The Neumann gap of a polyomino of 15 squares

· · · · A · ·
· · · · B C D
E F G H I J K
L · · M N O ·

With ∂ψ/∂n = 0 on the boundary of these 15 unit squares, the continuum −∇² has λ₁ = 0. Bound λ₂. How good are the upper bounds from its area and moments?

Bounds are rounded outwards (lower ones down, upper ones up). Widths and ratios come from the printed bounds.

Let m be the mean of ψ on a square. Over adjacent pairs, Σ(m − m′)² ≤ ∫|∇ψ|², and the variance within the squares is at most ∫|∇ψ|²/π². Adding the variances between and within them gives 1/λ₂ ≤ 1/a + 1/π², where a is the gap of the squares' graph Laplacian.

Dropping CJ, DK, HM and JO leaves a tree. Join every pair of squares by its path. By Cauchy–Schwarz, 15/a is at most the largest total length of the paths through one link.

link | smaller side | sizes | each side's summed distances to it | total length
HI | EFGHL | 5, 10 | 10, 16 | 5×10 + 10×10 + 5×16 = 230
GH | EFGL | 4, 11 | 6, 26 | 4×11 + 11×6 + 4×26 = 214
FG | EFL | 3, 12 | 3, 37 | 3×12 + 12×3 + 3×37 = 183
BI | ABCD | 4, 11 | 4, 23 | 4×11 + 11×4 + 4×23 = 180
IN | MNO | 3, 12 | 2, 26 | 3×12 + 12×2 + 3×26 = 138
EF | EL | 2, 13 | 1, 49 | 2×13 + 13×1 + 2×49 = 137
BC | CD | 2, 13 | 1, 35 | 2×13 + 13×1 + 2×35 = 109
IJ | JK | 2, 13 | 1, 28 | 2×13 + 13×1 + 2×28 = 95
EL | L | 1, 14 | 0, 62 | 14 + 62 = 76
CD | D | 1, 14 | 0, 48 | 14 + 48 = 62
JK | K | 1, 14 | 0, 41 | 14 + 41 = 55
MN | M | 1, 14 | 0, 39 | 14 + 39 = 53
NO | O | 1, 14 | 0, 39 | 14 + 39 = 53
AB | A | 1, 14 | 0, 37 | 14 + 37 = 51

So a ≥ 3/46 and λ₂ ≥ 0.0647. The full Laplacian has the diagonal (1, 3, 3, 2, 2, 2, 2, 3, 4, 4, 2, 1, 2, 3, 2). With 0.118 taken off it, the pivots are 0.882, 1.75, 2.31, 1.45, 1.88, 1.35, 1.14, 2.01, 2.63, 2.66, 0.459, −0.074, 1.94, 1.89, 0.011. Only L's is negative, so a > 0.118 and λ₂ ≥ 0.116. From above, try a bilinear ψ with these corner values:

 ·  ·  ·  · −9 −9  ·  ·
 ·  ·  ·  · −8 −8 −9 −9
21 19 12  4 −4 −7 −9 −9
22 20 12  2 −3 −6 −8 −9
23 23  · −2 −3 −6 −7  ·

Summed from A to O, ∫|∇ψ|² = (6 + 60 + 16 + 0 + 30 + 340 + 496 + 264 + 60 + 30 + 4 + 34 + 94 + 54 + 16)/6 = 752/3, ∫ψ² = (2604 + 1668 + 2458 + 2916 + 15144 + 9100 + 2272 + 132 + 930 + 2040 + 2758 + 17440 + 124 + 756 + 1648)/36 = 30995/18 and ∫ψ = −1. Without its mean, ψ gives λ₂ ≤ 0.146. On triangles of diameter h, Crouzeix–Raviart elements with Liu's correction, and conforming linear ones, give these lower and upper bounds:

h | edges | lower | upper | width/upper | time
1 | 102 | 0.124 | 0.147 | 16% | 7 ms
1/2 | 384 | 0.1308 | 0.1392 | 6.0% | 10 ms
1/4 | 1488 | 0.1332 | 0.1365 | 2.4% | 40 ms
1/8 | 5856 | 0.1341 | 0.1355 | 1.0% | 0.3 s (also bounding λ₃ to λ₆)

From the picture's lower left corner, the centroid is (119/30, 47/30), the variances of x and y are 3299/900 and 731/900, and their covariance is 113/225. So 4x + y, less its mean, gives λ₂ ≤ 0.268, which is 2.0 times the table's 0.1355. The disc of equal area (Szegő–Weinberger) gives 1.8412²π/15 ≤ 0.711, or 5.2 times.